Ising model on the hcp lattice, with J₁, J₁′, J₃, J₄ and J₄′

The infinite hcp lattice consists of the integer points (x, y, z) with x − y ≡ 0 mod 3 for even z and x − y ≡ 1 mod 3 for odd z, with metric R² = x² + xy + y² + 2z². Each site has a spin σ = ±1, and H = Σ J σᵢσⱼ, counting each pair once, with couplings labelled by symmetry class.

class | R² | example | pairs per site
1 | 3 | (0,0,0) to (1,1,0), Δz = 0 | 3
1′ | 3 | (0,0,0) to (1,0,1), Δz = ±1 | 3
3 | 8 | (0,0,0) to (0,0,2) | 1
4 | 9 | (0,0,0) to (2,1,1), Δz = ±1 | 6
4′ | 9 | (0,0,0) to (3,0,0), Δz = 0 | 3

Bound the ground-state energy per site, E₀, for (J₁, J₁′, J₃, J₄, J₄′) = (4, 2, −2, −1, −1), (−3, −2, 1, 1, 1), (6, 1, 2, −1, −3) and (3, −1, 1, 1, 1).

With spatial averages C = ⟨σᵢσⱼ⟩, the energy per site is E = 3J₁C₁ + 3J₁′C₁′ + J₃C₃ + 6J₄C₄ + 3J₄′C₄′. An inequality that holds in every state of a small cluster can be averaged over all the cluster's symmetry images. That makes it a linear constraint on these moments in any configuration, periodic or not. Below, a, b, c, … are the values on a cluster's sites, in order, and brackets give the classes of their pairs. Each step adds a constraint that the last optimum violates, and minimizes E again. The steps were picked from a wider search, with the final certificate known.

For (4, 2, −2, −1, −1), E = 12C₁ + 6C₁′ − 2C₃ − 6C₄ − 3C₄′. Term by term, E ≥ −29 at the moments (C₁, C₁′, C₃, C₄, C₄′) = (−1, −1, 1, 1, 1).
On the equilateral triangle a (0,0,0), b (1,1,0), c (−1,2,0) [all pairs in class 1], ⟨(a+b+c)²⟩ = 3 + 6C₁ ≥ 1, as the sum is odd, so L₁ = 1 + 3C₁ ≥ 0. It was −2 at the last optimum; now linear programming gives E ≥ −21 at (−1/3, −1, 1, 1, 1).
On the triangle a (0,0,0), b (0,3,0), c (1,0,1) [ac in class 1′; bc in 4; ab in 4′], (a−b+c)² ≥ 1 gives L₂ = 1 + C₁′ − C₄ − C₄′ ≥ 0. It was −2; now E ≥ −15 at (−1/3, −1, 1, 1, −1).
On (0,0,0), (−1,2,0), (2,1,1) [ab in 1; ac, bc in 4], (a+b−c)² ≥ 1 gives L₃ = 1 + C₁ − 2C₄ ≥ 0. It was −4/3; now E ≥ −13 at (−1/3, −1, 1, 1/3, −1/3).
On (0,0,0), (1,1,0), (1,0,1) [ab in 1; ac, bc in 1′], (a+b+c)² ≥ 1 gives L₄ = 1 + C₁ + 2C₁′ ≥ 0. It was −4/3; now E ≥ −11 at (−1/3, −1/3, 1, 1/3, 1/3).
The certificate is E + 11 = 3L₁ + 3L₂ + (3/2)L₃ + (3/2)L₄ + 2(1 − C₃), in which no term is negative. From above, a search of periodic cells suggests σ = −1 only where y + 2z ≡ 0, 1 mod 4 (8-site cell). Per cell 16 of 24, 16 of 24, 0 of 8, 16 of 48 and 8 of 24 pairs are antiparallel, which matches the optimum, so E₀ = −11.
Relative to the ordering energy (a uniformly random configuration’s energy minus this one’s), 11, the gap went 164%, 91%, 36%, 18%, 0, and dropping one constraint reopens it to 55% (L₁), 18% (L₂), 18% (L₃) or 18% (L₄). For general couplings the multipliers are (2J₁ − J₁′ + 2J₄ − 2J₄′)/2 on L₁, −3J₄′ on L₂, (3J₄′ − 6J₄)/2 on L₃, (3J₁′ + 3J₄′)/2 on L₄ and −J₃ on (1 − C₃). Varying J₄′ alone, the proof holds for −2 ≤ J₄′ ≤ 0. Below −2 the structure is beaten by σ = −1 only where 2x + 3z ≡ 0, 1, 3 mod 6 (6-site cell), with moments (−1/3, −1/9, 1, −1/9, 1).

For (−3, −2, 1, 1, 1), E = −9C₁ − 6C₁′ + C₃ + 6C₄ + 3C₄′. With L₁ to L₄, E ≥ −25 at (1, 1, −1, −1, −1).
On (0,0,0), (1,1,0), (0,−1,1) [ab in 1; ac in 1′; bc in 4], (b+c−a)² ≥ 1 gives L₅ = 1 − C₁ − C₁′ + C₄ ≥ 0. It was −2; now E ≥ −13 at (1, 1, −1, 1, −1).
On (0,0,0), (3,0,0), (1,1,0) [ac, bc in 1; ab in 4′], (a+b−c)² ≥ 1 gives L₆ = 1 − 2C₁ + C₄′ ≥ 0. It was −2; now E ≥ −10 at (0, 1, −1, 0, −1).
On (0,0,0), (3,0,0), (0,3,0) [all pairs in class 4′], (a+b+c)² ≥ 1 gives L₇ = 1 + 3C₄′ ≥ 0. It was −2; now E ≥ −9 at (1/3, 1, −1, 1/3, −1/3).
On (0,0,0), (1,0,1), (0,0,2) [ab, bc in 1′; ac in 3], (a−b+c)² ≥ 1 gives L₈ = 1 − 2C₁′ + C₃ ≥ 0. It was −2, but (1/3, 0, −1, −2/3, −1/3) still reaches −9.
On (0,0,0), (2,1,1), (0,0,2) [ac in 3; ab, bc in 4], (a+b+c)² ≥ 1 gives L₉ = 1 + C₃ + 2C₄ ≥ 0. It was −4/3; now E ≥ −25/3 at (1/3, 1/3, −1/3, −1/3, −1/3).
On a (1,0,−1), b (1,1,0), c (2,2,0), d (0,3,0), e (1,0,1) [bc, bd, cd in 1; ab, be in 1′; ae in 3; ac, ad, ce, de in 4], ⟨(a−b+c+d+e)²⟩ = 5 − 2C₁ − 4C₁′ + 2C₃ + 8C₄ ≥ 1, so L₁₀ = 2 − C₁ − 2C₁′ + C₃ + 4C₄ ≥ 0. It was −2/3; now E ≥ −8 at (1/3, 1/2, 0, −1/6, −1/3).
The certificate is E + 8 = 4L₅ + (9/4)L₆ + (1/4)L₇ + (1/2)L₈ + (1/2)L₁₀. Take σ = −1 only where 2x − 2y − z ≡ 0, 1, 3, 6 mod 8 (8-site cell). Per cell 8 of 24, 6 of 24, 4 of 8, 28 of 48 and 16 of 24 pairs are antiparallel, which matches the optimum, so E₀ = −8.
Relative to the ordering energy, 8, the gap went 213%, 63%, 25%, 13%, 13%, 4.2%, 0, and dropping one constraint reopens it to 38% (L₅), 38% (L₆), 6.3% (L₇), 13% (L₈) or 4.2% (L₁₀). The simpler choice of σ = −1 only where z ≡ 0, 1 mod 4 (4-site cell) has moments (1, 0, −1, 0, 1), so the certificate's nonzero term is L₇ = 4, and it lies (1/4)·4 = 1 above the lower bound.

For (6, 1, 2, −1, −3), E = 18C₁ + 3C₁′ + 2C₃ − 6C₄ − 9C₄′. With L₁ to L₁₀, E ≥ −17 at (−1/3, 0, −1, 0, 1).
The certificate is E + 17 = 6L₁ + 6L₂ + (3/2)L₈ + (1/2)(1 + C₃) + 3(1 − C₄′). Take σ = −1 only where 4x + 3z ≡ 0, 2, 4, 7, 9, 11 mod 12 (12-site cell). Per cell 24 of 36, 18 of 36, 12 of 12, 36 of 72 and 0 of 36 pairs are antiparallel, which matches the optimum, so E₀ = −17.
Relative to the ordering energy, 17, dropping one constraint reopens the gap to 71% (L₁), 18% (L₂) or 5.9% (L₈). For general couplings the multipliers are J₁ on L₁, −6J₄ on L₂, (−3J₁′ − 6J₄)/2 on L₈, (3J₁′ + 2J₃ + 6J₄)/2 on (1 + C₃) and 6J₄ − 3J₄′ on (1 − C₄′). Varying J₄′ alone, the proof holds for J₄′ ≤ −2.

For (3, −1, 1, 1, 1), E = 9C₁ − 3C₁′ + C₃ + 6C₄ + 3C₄′. With L₁ to L₁₀, E ≥ −8 at (−1/3, 1, 1, −1/3, −1/3).
On the sites of L₄, (a+b−c)² ≥ 1 gives L₁₁ = 1 + C₁ − 2C₁′ ≥ 0. It was −4/3, but (−1/3, 1/3, 1, −2/3, −1/3) still reaches −8.
On the sites of L₃, (a+b+c)² ≥ 1 gives L₁₂ = 1 + C₁ + 2C₄ ≥ 0. It was −2/3; now E ≥ −22/3 at (−1/3, 1/3, −1/3, −1/3, −1/3).
On a (2,−1,0), b (0,0,0), c (3,0,0), d (1,1,0), e (−1,2,0), f (2,2,0), g (0,3,0), k (3,−1,1), l (1,0,1), m (−1,1,1), o (2,1,1), p (0,2,1), r (1,3,1), add these lines, whose means follow the arrows:
  2(ac + be + fg) + ab + ad + bd + cd + cf + de + df + dg + eg + kl + ko + lm + lo + lp + mp + op + or + pr → 24C₁
  −(ak + bm + ck + em + fr + gr) → −6C₁′
  am + ap + bk + bo + cp + cr + eo + er + fk + fl + gl + gm → 12C₄
  ae + af + bc + bg + cg + ef → 6C₄′
  ag + bf + ce − (km + kr + mr) → 0, in a further class 6, with R² = 12
Over 2¹³ states the least sum is −12, so L₁₃ = 2 + 4C₁ − C₁′ + 2C₄ + C₄′ ≥ 0. It was −2/3; now E ≥ −332/57 at (−11/57, 17/57, −23/57, −17/57, −1/3).
On a (1,0,−1), b (3,−3,0), c (1,−2,0), d (4,−2,0), e (−1,−1,0), f (2,−1,0), g (0,0,0), k (3,0,0), l (−2,1,0), m (1,1,0), o (−1,2,0), p (2,2,0), r (0,3,0), s (1,0,1), add:
  6(fg + fm + gm) + 5(bd + el + pr) + 4(cf + cg + fk + go + km + mo) + 2(bc + bf + ce + df + dk + eg + gl + kp + lo + mp + mr + or) → 81C₁
  −3(af + ag + am + fs + gs + ms) → −18C₁′
  3as → 3C₃
  3(ab + ad + ae + al + ap + ar + bs + ds + es + ls + ps + rs) → 36C₄
  4(cm + fo + gk) + 2(bg + bk + cd + cl + dm + ef + eo + fp + gr + kr + lm + op) → 36C₄′
  2(ck + co + ko) − (bm + dg + em + fl + fr + gp) → 0, in class 6
Over 2¹⁴ states the least sum is −42, so L₁₄ = 14 + 27C₁ − 6C₁′ + C₃ + 12C₄ + 12C₄′ ≥ 0. It was −56/57; now E ≥ −74/13 at (−3/13, 4/13, −5/13, −4/13, −2/13).
On a (1,0,−1), b (2,1,−1), c (0,2,−1), d (4,−2,0), e (2,−1,0), f (0,0,0), g (3,0,0), k (−2,1,0), l (1,1,0), m (−1,2,0), o (2,2,0), p (0,3,0), r (1,4,0), s (1,0,1), t (2,1,1), u (0,2,1), add:
  2(ef + eg + el + fl + fm + gl + go + lm + lo + lp + mp + op) → 24C₁
  −(ae + af + bg + bo + cm + cp + es + fs + gt + mu + ot + pu) → −12C₁′
  2(as + bt + cu) → 6C₃
  ad + ak + ao + ap + bd + bf + bm + br + ce + cg + ck + cr + ds + dt + eu + ft + gu + ks + ku + mt + os + ps + rt + ru → 24C₄
  em + eo + fg + fp + gp + mo → 6C₄′
Over 2¹⁶ states the least sum is −16, so L₁₅ = 8 + 12C₁ − 6C₁′ + 3C₃ + 12C₄ + 3C₄′ ≥ 0. It was −25/13; now E ≥ −36/7 at (−1/3, 1/3, −1/7, −2/21, −1/7).
The certificate is E + 36/7 = (3/7)L₁₃ + (1/7)L₁₄ + (2/7)L₁₅. Take σ = −1 only where 2x + 2y + z ≡ 0, 1 mod 4 (4-site cell). Per cell 8 of 12, 6 of 12, 4 of 4, 12 of 24 and 8 of 12 pairs are antiparallel, and the moments are (−1/3, 0, −1, 0, −1/3), so −36/7 ≤ E₀ ≤ −5. The gap, (3/7)·(1/3) = 1/7, comes from L₁₃ = 1/3. The search did not close it.
Relative to the ordering energy, 5, the gap went 60%, 60%, 47%, 16%, 14%, 2.9%, and dropping one constraint widens it to 5.5% (L₁₃), 6.7% (L₁₄) or 14% (L₁₅). The simpler choice of σ = −1 only where z ≡ 0 mod 2 (2-site cell) has moments (1, −1, 1, −1, 1), so the certificate's nonzero terms are L₁₃ = 6, L₁₄ = 48 and L₁₅ = 20, and it lies (3/7)·6 + (1/7)·48 + (2/7)·20 = 106/7 above the lower bound.

The searches whose results were kept took 2 s.